Extinction rate of a population with splitting and hopping

Each site of an infinite chain is empty (0) or holds a particle (1). Strings of adjacent sites change as follows:
1 → 0 at rate 1
010 → 101 at rate 0.5
10 → 01 and 01 → 10 at rate 1.5 each
Bound the gap α above the empty state: the supremum of the rates at which the mean particle number decays exponentially from every finite start.

Bounds are rounded outwards (lower ones down, upper ones up). Percentages come from the printed bounds.

Let [w] count the occurrences of a pattern w, with * for any site, and let a prime denote the expected rate of change. Empty sites can be eliminated, as in [10] = [1] − [11]. Then
[1]′ = −0.5[1] − [11] + 0.5[111]
[11]′ = −5[11] + 4[1*1] − [111] − 0.5[1*11] − 0.5[11*1] + [1111]
[1*1]′ = 0.5[1] + 2[11] − 9[1*1] + 1.5[111] + 4[1**1] − [1111] − 0.5[1**11] + 0.5[1*111] − 0.5[11**1] + 0.5[111*1]
[111]′ = −6[111] + 2[1*11] + 2[11*1] − [1111] − [11*11] + [11111]

Lower bounds. These equations need not close. It is enough to find a combination F, at least a multiple of the particle number, with F′ ≤ −γF in every finite configuration; then α ≥ γ.
- F = [1] has F′ = −0.5[1] − [11] + 0.5[111]. On the configurations 1, 11, 101, 111, 1001, 1011, 1101, 1111, −F′/F is 0.50, 1.00, 0.50, 1.00, 0.50, 0.83, 0.83, 1.00. In general −F′ − 0.5F = 0.5[11] + 0.5[011] ≥ 0, so α ≥ 0.5.
- F = 100[1] − 29[11] − 14[1*1] + 11[111] = 68[1] + 18[01] + 14[001] + 3[011] has F′ = −57[1] + 17[11] + 10[1*1] − 8[111] − 56[1**1] + 36.5[1*11] + 36.5[11*1] − 26[1111] + 7[1**11] − 7[1*111] + 7[11**1] − 11[11*11] − 7[111*1] + 11[11111]. On the configurations 1, 11, 101, 111, 1001, 1011, 1101, 1111, −F′/F is 0.57, 0.57, 0.56, 0.56, 0.85, 0.64, 0.64, 0.59. In general −F′ − 0.54F = 0.56[1] + 2.13[11] + 2.44[0010] + 1.41[0110] + 42[1001] + 14.06[1011] + 19.5[1101] + 7.59[1111] + 7[01001] + 3[01011] + 7[10010] ≥ 0, so α ≥ 0.54.

Upper bounds. Ending the process once its particles span more than 3 sites only speeds the decay. The shapes 1, 11, 101, 111 then have the generator G = [[−1.5,0,0.5,0], [2,−5,3,0], [2,3,−9,0], [0,2,1,−6]]. The vector f = (8, 8, 5, 4) has −Gf = (9.5, 9, 5, 3) ≤ 1.19f, so α ≤ 1.19. Widths 2, 4, 6, 9, 12 with f optimized give 1.50, 0.976, 0.771, 0.659, 0.623 (the last in 3 s).

An F with F′ ≥ −γF likewise gives α ≤ γ. Linear programs over the patterns up to each length, verified in integers, give:
length | α ≥ | α ≤ | seconds
1 | 0.500 | 1.00 | 0.2
2 | 0.500 | 0.942 | 0.2
3 | 0.568 | 0.826 | 0.2
4 | 0.590 | 0.751 | 0.2
5 | 0.599 | 0.698 | 0.3
6 | 0.602 | 0.665 | 0.7
8 | 0.605 | 0.632 | 12

So 0.605 ≤ α ≤ 0.623, a width of 2.9% of the upper bound. Counts of single sites reach 80% of the upper bound.